Temple's inequality for a Coulomb-plus-linear potential in two dimensions

(a) A particle in two dimensions has H = −∇² + V with V = r/10 − 4/r (ħ²/2m = 1). E₀ is its lowest energy. Enclose E₀ from the mean and variance of H in simple states, with a proved bound on the next level.
(b) E₀ is its lowest energy with angular momentum ℓ = 2. The rest is as in (a).
(c) E₀ is its lowest energy with angular momentum ℓ = 3. The rest is as in (a).

Bounds are rounded outwards (lower ones down, upper ones up), ρ is rounded down, and energy variances are rounded up. Gaps and percentages come from the rounded numbers as printed.

(a) The ground state has no node, so work among radial states. Here ∇²ψ = ψ″ + ψ′/r, with weight r.

Let E₁ be the next level in this sector. The Coulomb potential V₀ = −4/r has levels eₙ = −16/(2n + 1)². Since
  V − V₀ = r/10 ≥ 0
min–max gives E₁ ≥ −16/9.

If E₁ ≥ ρ, then (H − E₀)(H − ρ) ≥ 0, so a state of mean energy η < ρ and variance σ² gives Temple's bounds η − σ²/(ρ − η) ≤ E₀ ≤ η. Take ρ = −16/9.

For ψ = φ = e^(−4r), (H + 16)ψ = (r/10)φ. Averaging over the normalized φ², ⟨rⁿ⁺¹⟩/⟨rⁿ⟩ = (n + 2)/8, so ⟨r⟩ = 1/4 and ⟨r²⟩ = 3/32. Then
  (ψ, (H + 16)ψ) = ⟨r/10⟩ = 1/40
  ‖(H + 16)ψ‖² = ⟨r²/100⟩ = 3/3200
so η = −16 + 1/40 = −639/40 and σ² = 3/3200 − (1/40)² = 1/3200. Thus E₀ ≥ −639/40 − (1/3200)/(−16/9 + 639/40) > −15.9750221.

So −15.9750221 ≤ E₀ ≤ −15.9750000, a gap of 0.00014% of the kinetic energy (16.0). Numerically (uncertified) E₀ ≈ −15.97501461. On the same scale the lower bound misses it by under 0.0001%, and the upper by under 0.0001%. Weinstein's η − σ, which is first order in σ, gives only E₀ ≥ −15.9926777 for this state.

(b) Writing ψ = r²e^(2iθ)f(r) makes f a radial function in 6 dimensions, with ∇²f = f″ + 5f′/r and weight r⁵.

The Coulomb potential V₀ = −6/r has levels eₙ = −36/(2n + 5)². Since
  r(V − V₀ − 8/9) = r²/10 − 8r/9 + 2 = (1/10)(r − 40/9)² + 2/81 ≥ 0
min–max gives E₁ ≥ −36/49 + 8/9 = 68/441.

Take ρ = 3/20.

For f = φ = e^(−9r/10), (H + 81/100)f = (r/10 + 1/(2r))φ. Averaging over the normalized φ², ⟨rⁿ⁺¹⟩/⟨rⁿ⟩ = 5(n + 6)/9, so ⟨1/r²⟩ = 81/500, ⟨1/r⟩ = 9/25, ⟨r⟩ = 10/3 and ⟨r²⟩ = 350/27. Then
  (f, (H + 81/100)f) = ⟨r/10 + 1/(2r)⟩ = 1/3 + 9/50 = 77/150
  ‖(H + 81/100)f‖² = ⟨r²/100 + 1/10 + 1/(4r²)⟩ = 7/54 + 1/10 + 81/2000 = 14587/54000
so η = −81/100 + 77/150 = −89/300 and σ² = 14587/54000 − (77/150)² < 0.00662. Thus E₀ ≥ −89/300 − 0.00662/(3/20 + 89/300) > −0.3115.

So −0.3115 ≤ E₀ ≤ −0.2966, a gap of 1.6% of the kinetic energy (0.919). Numerically (uncertified) E₀ ≈ −0.30552. On the same scale the lower bound misses it by 0.65%, and the upper by 0.97%. Weinstein's η − σ, which is first order in σ, gives only E₀ ≥ −0.3781 for this state.

(c) Writing ψ = r³e^(3iθ)f(r) makes f a radial function in 8 dimensions, with ∇²f = f″ + 7f′/r and weight r⁷.

The Coulomb potential V₀ = −7/r has levels eₙ = −49/(2n + 7)². Since
  r(V − V₀ − 12/11) = r²/10 − 12r/11 + 3 = (1/10)(r − 60/11)² + 3/121 ≥ 0
min–max gives E₁ ≥ −49/81 + 12/11 = 433/891.

Take ρ = 12/25.

For f = φ = e^(−4r/5), (H + 16/25)f = (r/10 + 8/(5r))φ. Averaging over the normalized φ², ⟨rⁿ⁺¹⟩/⟨rⁿ⟩ = 5(n + 8)/8, so ⟨1/r²⟩ = 32/525, ⟨1/r⟩ = 8/35, ⟨r⟩ = 5 and ⟨r²⟩ = 225/8. Then
  (f, (H + 16/25)f) = ⟨r/10 + 8/(5r)⟩ = 1/2 + 64/175 = 303/350
  ‖(H + 16/25)f‖² = ⟨r²/100 + 8/25 + 64/(25r²)⟩ = 9/32 + 8/25 + 2048/13125 = 318061/420000
so η = −16/25 + 303/350 = 79/350 and σ² = 318061/420000 − (303/350)² < 0.00783. Thus E₀ ≥ 79/350 − 0.00783/(12/25 − 79/350) > 0.1949.

For f = (1 + r)φ with φ = e^(−r), Hf = (r²/10 − 9r/10 + 4 − 4/r)φ. Averaging over the normalized φ², ⟨rⁿ⁺¹⟩/⟨rⁿ⟩ = (n + 8)/2, so ⟨1/r²⟩ = 2/21, ⟨1/r⟩ = 2/7, ⟨r⟩ = 4, ⟨r²⟩ = 18, ⟨r³⟩ = 90 and ⟨r⁴⟩ = 495. Then
  ‖f‖² = ⟨r² + 2r + 1⟩ = 18 + 8 + 1 = 27
  (f, Hf) = ⟨r³/10 − 4r²/5 + 31r/10 − 4/r⟩ = 9 − 72/5 + 62/5 − 8/7 = 41/7
  ‖Hf‖² = ⟨r⁴/100 − 9r³/50 + 161r²/100 − 8r + 116/5 − 32/r + 16/r²⟩ = 99/20 − 81/5 + 1449/50 − 32 + 116/5 − 64/7 + 32/21 = 2753/2100
so η = (41/7)/27 = 41/189 and σ² = (2753/2100)/27 − (41/189)² < 0.0015. Thus E₀ ≥ 41/189 − 0.0015/(12/25 − 41/189) > 0.2112.

So 0.2112 ≤ E₀ ≤ 0.2170, a gap of 0.81% of the kinetic energy (0.712). Numerically (uncertified) E₀ ≈ 0.21455. On the same scale the lower bounds 0.1949 and 0.2112 miss it by 2.8% and 0.47%, and the upper bounds 0.2258 and 0.2170 by 1.6% and 0.34%. Weinstein's η − σ, which is first order in σ, gives only E₀ ≥ 0.1782 for the last state.